Classical Heisenberg spins on the stretched triangular lattice, with J₁, J₂, J₃ and J₅

The infinite stretched triangular lattice consists of the integer points (x, y) with x + y even, with metric R² = x² + 5y². Each site has a classical unit vector S in three dimensions, and H = Σ J Sᵢ·Sⱼ, counting each pair once, with couplings labelled by symmetry class.

class | R² | example | pairs per site
1 | 4 | (0,0) to (2,0) | 1
2 | 6 | (0,0) to (1,1) | 2
3 | 14 | (0,0) to (3,1) | 2
5 | 20 | (0,0) to (0,2) | 1

Bound the ground-state energy per site, E₀, for (J₁, J₂, J₃, J₅) = (3, 1, −1, 1), (4, −3, −2, −2), (−3, 1, 1, 1) and (−4, 1, −1, 1).

Decimal bounds are rounded outwards (lower ones down, upper ones up). The field that saturates the spins is rounded up, and gaps come from the printed bounds.

The Luttinger–Tisza method relaxes |S| = 1 on every site to ⟨|S|²⟩ = 1 on average. The energy is then a quadratic form in Fourier modes, so E₀ ≥ min λ(k), where λ is Λ = ½ Σ J e^(ik·r), summed over the separations r. Here k·r = ux + vy.
Λ = J₁ cos 2u + 2J₂ cos u cos v + 2J₃ cos 3u cos v + J₅ cos 2v

Symmetric points of the zone give:
k₁ = (0°, 0°): J₁ + 2J₂ + 2J₃ + J₅
k₂ = (90°, 90°): −J₁ − J₅
k₃ = (0°, 180°): J₁ − 2J₂ − 2J₃ + J₅

For (3, 1, −1, 1), in terms of each class's mean C = ⟨Sᵢ·Sⱼ⟩, the energy per site is E = 3C₁ + 2C₂ − 2C₃ + C₅ ≥ −8. A squared sum of the spins a, b, c, … of a cluster is never negative, and averaging it over the cluster's symmetry images constrains these means. Brackets give the classes of its pairs. Elaborate squares can do better than simple ones, but are listed only where they match the best bound from λ.
On the rhombus a (1,−1), b (0,0), c (2,0), d (1,1) [bc in class 1; ab, ac, bd, cd in 2; ad in 5], ⟨|a + b + c + d|²⟩ = 4 + 2C₁ + 8C₂ + 2C₅, so L₁ = 2 + C₁ + 4C₂ + C₅ ≥ 0.
On the parallelogram a (0,0), b (2,0), c (−1,1), d (1,1) [ab, cd in 1; ac, ad, bd in 2; bc in 3], ⟨|a + b + c + d|²⟩ = 4 + 4C₁ + 6C₂ + 2C₃, so L₂ = 2 + 2C₁ + 3C₂ + C₃ ≥ 0.
On a (0,0), b (1,1), c (3,1), d (0,2) [bc in 1; ab, bd in 2; ac, cd in 3; ad in 5], L₃ = ⟨|b + 2c − a − d|²⟩ = 7 + 4C₁ − 4C₂ − 8C₃ + 2C₅ ≥ 0. So E + 13/3 = (1/3)L₁ + (2/3)L₂ + (1/3)L₃ ≥ 0.
In floating point, λ = 4, −4, 4 at the symmetric points. The least found is −4.0646, at k = (75.1°, 118.6°). A grid of N steps along each reciprocal period misses at most B(2π/N)²/8, where B sums bounds on Λ's second derivatives in those phases. With B = 18, the grids N = 8, 64, 8192 (refined only where needed, in interval arithmetic) have the least λ = −4, −4.0622, −4.0646, and so prove E₀ ≥ −5.4, −4.084, −4.0647.
Coplanar spins at azimuth k·r on the site at r, with k = (75.1°, 118.6°), all at polar angle 90° (as whenever none is given), have C = (−0.867765, −0.123087, 0.336709, −0.541708) and E ≤ −4.0645. So −4.0647 ≤ E₀ ≤ −4.0645. Relative to the size of the upper bound, the gaps were 97% (bonds), 6.6% (squares) and 0.0049% (Luttinger–Tisza, all from the grid and rounding). The lower bound used only ⟨|S|²⟩ = 1, so it holds for every mode. The uniform mode has eigenvalue 4, so at magnetization M, E ≥ −4.0647 + 8.0647M², and a field h ≥ 16.13, which adds −hM, saturates the spins.

For (4, −3, −2, −2), E = 4C₁ − 6C₂ − 4C₃ − 2C₅ ≥ −16.
On the sites of L₂, ⟨|a + b − c − d|²⟩ = 4 + 4C₁ − 6C₂ − 2C₃, so L₄ = 2 + 2C₁ − 3C₂ − C₃ ≥ 0. So E + 8 = 2L₄ + 2(1 − C₃) + 2(1 − C₅) ≥ 0.
Here λ = −8, −2, 12 at the symmetric points. The least found is −8, at k₁.
Collinear spins with k = (0°, 0°) have C = (1, 1, 1, 1) and E = −8. So E₀ = −8. The gaps were 100% (bonds) and 0 (squares).

For (−3, 1, 1, 1), E = −3C₁ + 2C₂ + 2C₃ + C₅ ≥ −8.
On (0,0), (3,1), (0,2) [ab, bc in 3; ac in 5], ⟨|a + 2b + c|²⟩ = 6 + 8C₃ + 2C₅, so L₅ = 3 + 4C₃ + C₅ ≥ 0.
On (0,0), (1,1), (0,2) [ab, bc in 2; ac in 5], ⟨|a + 2b + c|²⟩ = 6 + 8C₂ + 2C₅, so L₆ = 3 + 4C₂ + C₅ ≥ 0. So E + 6 = (1/2)L₅ + (1/2)L₆ + 3(1 − C₁) ≥ 0.
Here λ = 2, 2, −6 at the symmetric points. The least found is −6, at k₃.
Collinear spins with k = (0°, 180°) have C = (1, −1, −1, 1) and E = −6. So E₀ = −6. The gaps were 33% (bonds) and 0 (squares).

For (−4, 1, −1, 1), E = −4C₁ + 2C₂ − 2C₃ + C₅ ≥ −9.
On the sites of L₂, ⟨|a − b + c − d|²⟩ = 4 − 4C₁ + 2C₂ − 2C₃, so L₇ = 2 − 2C₁ + C₂ − C₃ ≥ 0. So E + 5 = 2L₇ + (1 + C₅) ≥ 0.
Here λ = −3, 3, −3 at the symmetric points. A numerical search suggests the line k = (180° + 2q, −q). Along it, with t = cos q, λ = 64t⁷ − 96t⁵ − 32t⁴ + 32t³ + 34t² − 5, which is least at t = 0. The least found is −5, at k = (0°, 90°).
Coplanar spins with k = (0°, 90°) have C = (1, 0, 0, −1) and E = −5. So E₀ = −5. The gaps were 80% (bonds) and 0 (squares).